CN¹²⁺ at a bond length of 0.2: from a local energy fitted at a few configurations to a proof

An electron moves around two fixed nuclei on the z axis: A, of charge 7, at z = −0.1, and B, of charge 6, at z = 0.1. Its distances are a from A and b from B. E is the ground-state energy. In atomic units, without the constant Coulomb energy between A and B,
  H = −∇²/2 + V, with V = −7/a − 6/b.
A large variational calculation gives E ≈ −56.0502 (computed), and the continuum starts at 0. The task is to prove a lower bound without a basis set.

Use the prolate spheroidal coordinates λ = 5(a + b) and μ = 5(a − b), and let p = λ² − μ², so that λ ≥ 1, −1 ≤ μ ≤ 1 and V = 10μ/p − 130λ/p. The lowest state is unique and has no nodes, so it is a function of λ and μ. With Δ = ∇²,
  |∇λ|² = 100(λ² − 1)/p, |∇μ|² = 100(1 − μ²)/p, ∇λ·∇μ = 0, Δλ = 200λ/p, Δμ = −200μ/p.

The local energy of φ = exp(−S) is
  W = Hφ/φ = V + ΔS/2 − |∇S|²/2.
For any state ψ of this form, integration by parts gives ⟨ψ|H − W|ψ⟩ = ∫|∇ψ − ψ∇φ/φ|²/2 ≥ 0, so E ≥ inf W (Barta's inequality). Here S must be finite inside the region. It may have cusps, but no kink across a surface, which would add a delta function to W. It is easy to choose the coefficients that maximize the lowest W on a sample of configurations, but that proves nothing, since the optimum tends to push W down wherever it is not sampled. So minimize W numerically to find a counterexample, a simple configuration where W is lower, add it to the sample, and optimize again. The coefficients are rounded one at a time, optimizing the rest again. Rounding can lower W a little. The final bound is a round number just below inf W, and its gap to E comes from the printed numbers. Where W can diverge, the constraint is that its leading coefficient is not negative. Limits are for ε → 0⁺.

Take S = αλ + βμ + γ ln(3 − μ²) + δ ln(1 + μ²), for which
  W = −50α²(λ² − 1)/p + 10(10α − 13)λ/p + 10(1 − 10β)μ/p + 100δ(1 − μ²)/(p(1 + μ²)) − 200δμ²/(p(1 + μ²)) − 200δμ²(1 − μ²)/(p(1 + μ²)²) − 100γ(1 − μ²)/(p(3 − μ²)) + 200γμ²/(p(3 − μ²)) − 200γμ²(1 − μ²)/(p(3 − μ²)²) − 50(1 − μ²)(β + 2δμ/(1 + μ²) − 2γμ/(3 − μ²))²/p.
The last two terms of S were picked by scanning about 35 simple ones, with constants sized from the variational wave function. That scan already optimized S over all configurations, and proved E ≥ −57.81 with
  S = 0.98λ + 0.117μ + 0.3 ln(3 − μ²) − 0.11 ln(1 + μ²).
Here the coefficients are found again from a sample, and the known optimum's gap to E sets how finely to round, and when to stop.

Begin with a sample of typical configurations, drawn at random from the variational wave function and moved to the nearest points of a coarse grid:
  λ = 1.2, μ = −0.5 (0.070 from A): W ≈ −135.29 + 100.84α + 42.017β − 11.806γ − 3.3613δ − (4.2997α)² − (5.6136β + 2.0413γ − 4.4909δ)²
  λ = 1.2, μ = 0.5 (0.070 from B): W ≈ −126.89 + 100.84α − 42.017β − 11.806γ − 3.3613δ − (4.2997α)² − (5.6136β − 2.0413γ + 4.4909δ)²
  λ = 3, μ = 0.5 (0.25 from B): W ≈ −44 + 34.3α − 5.71β − 1.61γ − 0.457δ − (6.76α)² − (2.07β − 0.753γ + 1.66δ)²
  λ = 1.5, μ = −0.5 (0.10 from A): W ≈ −100 + 75α + 25β − 7.025γ − 2δ − (5.59α)² − (4.33β + 1.575γ − 3.464δ)²
  λ = 2, μ = 1 (on the axis, 0.10 from B): W = −50α² + 200α/3 − 100β/3 + 100γ/3 − 100δ/3 − 250/3

Round 1. The best coefficients for the sample are about δ = −2.06, γ = −2.2, β = −0.51 and α = 0.936, and the lowest W in it is then −52.50. That is above the computed E, so W must be lower somewhere else.
A counterexample is λ = 1, μ = ε − 1 (at A), where
  εW → 50α + 50β + 50γ − 50δ − 70.
With these coefficients that is −56, so W → −∞. Add it to the sample.

Round 2. The best coefficients for the sample are about δ = −0.9, γ = −0.535, β = 0.03 and α = 1.005, and the lowest W in it is then −55.67. That is above the computed E, so W must be lower somewhere else.
A counterexample is λ = 1, μ = 0 (between A and B, in the midplane), where
  W = −50β² + 100α − 100γ/3 + 100δ − 130.
With these coefficients that is −101.7. Add it to the sample.

Round 3. The best coefficients for the sample are about δ = −0.23, γ = 0.14, β = 0.061 and α = 1.011, and the lowest W in it is then −56.76.
A counterexample is λ = 2, μ = 0 (in the midplane), where
  W = −75α²/2 − 25β²/2 + 50α − 25γ/3 + 25δ − 65.
With these coefficients that is −59.74. Add it to the sample.

Round 4. The best coefficients for the sample are about δ = −0.15, γ = 0.2, β = 0.1 and α = 0.958, and the lowest W in it is then −57.06.
A counterexample is λ = 1.2, μ = −0.9 (0.030 from A), where
  W ≈ −261.905 + 190.476α + 142.857β + 93.4589γ − 140.319δ − (5.90937α)² − (3.88322β + 3.19168γ − 3.86176δ)².
With these coefficients that is −60.03. Add it to the sample.

Round 5. The best coefficients for the sample are about δ = −0.14, γ = 0.23, β = 0.12 and α = 0.956, and the lowest W in it is then −57.07.
A counterexample is λ = 1.2, μ = 1 (on the axis, 0.020 from B), where
  W ≈ −331.8 + 272.7α − 227.3β + 227.3γ − 227.3δ − (7.071α)².
With these coefficients that is −59.97. Add it to the sample.

Round 6. The best coefficients for the sample are about δ = −0.13, γ = 0.24, β = 0.114 and α = 0.965, and the lowest W in it is then −57.08.
A counterexample is λ = 1.4, μ = 0.9 (0.050 from B), where
  W ≈ −150.435 + 121.739α − 78.2609β + 51.1992γ − 76.8703δ − (6.46058α)² − (2.87417β − 2.36233γ + 2.85829δ)².
With these coefficients that is −58.84. Add it to the sample.

Round 7. The best coefficients for the sample are about δ = −0.099, γ = 0.273, β = 0.095 and α = 0.991, and the lowest W in it is then −57.14.
A counterexample is λ = 1.5, μ = −0.9 (0.060 from A), where
  W ≈ −141.7 + 104.2α + 62.5β + 40.89γ − 61.39δ − (6.588α)² − (2.569β + 2.111γ − 2.554δ)².
With these coefficients that is −59.04. Add it to the sample.

Round 8. The best coefficients for the sample are about δ = −0.053, γ = 0.36, β = 0.117 and α = 1.009, and the lowest W in it is then −57.22.
A counterexample is λ = 2, μ = 0.8 (0.12 from B), where
  W ≈ −75 + 59.5α − 23.8β + 9.14γ − 21.8δ − (6.68α)² − (2.31β − 1.57γ + 2.26δ)².
With these coefficients that is −58.90. Add it to the sample.

Round 9. The best coefficients for the sample are about δ = −0.112, γ = 0.284, β = 0.11 and α = 0.979, and the lowest W in it is then −57.31.
A counterexample is λ = 1.6, μ = −0.8 (0.080 from A), where
  W ≈ −112.5 + 83.333α + 41.667β + 15.995γ − 38.141δ − (6.3738α)² − (3.0619β + 2.0758γ − 2.9872δ)².
With these coefficients that is −58.05. Add it to the sample.

Round 10. The best coefficients for the sample are about δ = −0.13, γ = 0.275, β = 0.118 and α = 0.966, and the lowest W in it is then −57.41.
A counterexample is λ = 1.5, μ = 0 (in the midplane), where
  W = −250α²/9 − 200β²/9 + 200α/3 − 400γ/27 + 400δ/9 − 260/3.
With these coefficients that is −58.35. Add it to the sample.

Round 11. The best coefficients for the sample are about δ = −0.093, γ = 0.335, β = 0.127 and α = 0.975, and the lowest W in it is then −57.53.
A counterexample is λ = 1.5, μ = 0.8 (0.070 from B), where
  W ≈ −116.15 + 93.168α − 49.689β + 19.074γ − 45.485δ − (6.2306α)² − (3.3437β − 2.2669γ + 3.2621δ)².
With these coefficients that is −58.31. Add it to the sample.

Round 12. The best coefficients for the sample are about δ = −0.096, γ = 0.34, β = 0.12 and α = 0.986, and the lowest W in it is then −57.60.
A counterexample is λ = 1.7, μ = −0.7 (0.10 from A), where
  W ≈ −95 + 70.833α + 29.167β + 4.4966γ − 22.523δ − (6.275α)² − (3.2596β + 1.8181γ − 3.0627δ)².
With these coefficients that is −57.95. Add it to the sample.

Round 13. The best coefficients for the sample are about δ = −0.12, γ = 0.273, β = 0.118 and α = 0.986, and the lowest W in it is then −57.63.
A counterexample is λ = 1.7, μ = 0.9 (0.080 from B), where
  W ≈ −101.92 + 81.731α − 43.269β + 28.307γ − 42.5δ − (6.7404α)² − (2.1371β − 1.7565γ + 2.1253δ)².
With these coefficients that is −58.02. Add it to the sample.

Round 14. The best coefficients for the sample are about δ = −0.11, γ = 0.3, β = 0.119 and α = 0.98, and the lowest W in it is then −57.73.
No configuration is much lower now. With S = 0.98λ + 0.119μ + 0.3 ln(3 − μ²) − 0.11 ln(1 + μ²), the inequality W ≥ −57.9, with its denominators cleared, was verified rigorously for all configurations by Bernstein subdivision. That proves E ≥ −57.9, which leaves a gap of 1.8 to the computed E. This bound is worse than the −57.81 that the scan had already proved. Without rounding, the lowest W in the sample could reach −57.69 (computed). So no coefficients can give more than about that, and the rest of the gap needs more terms.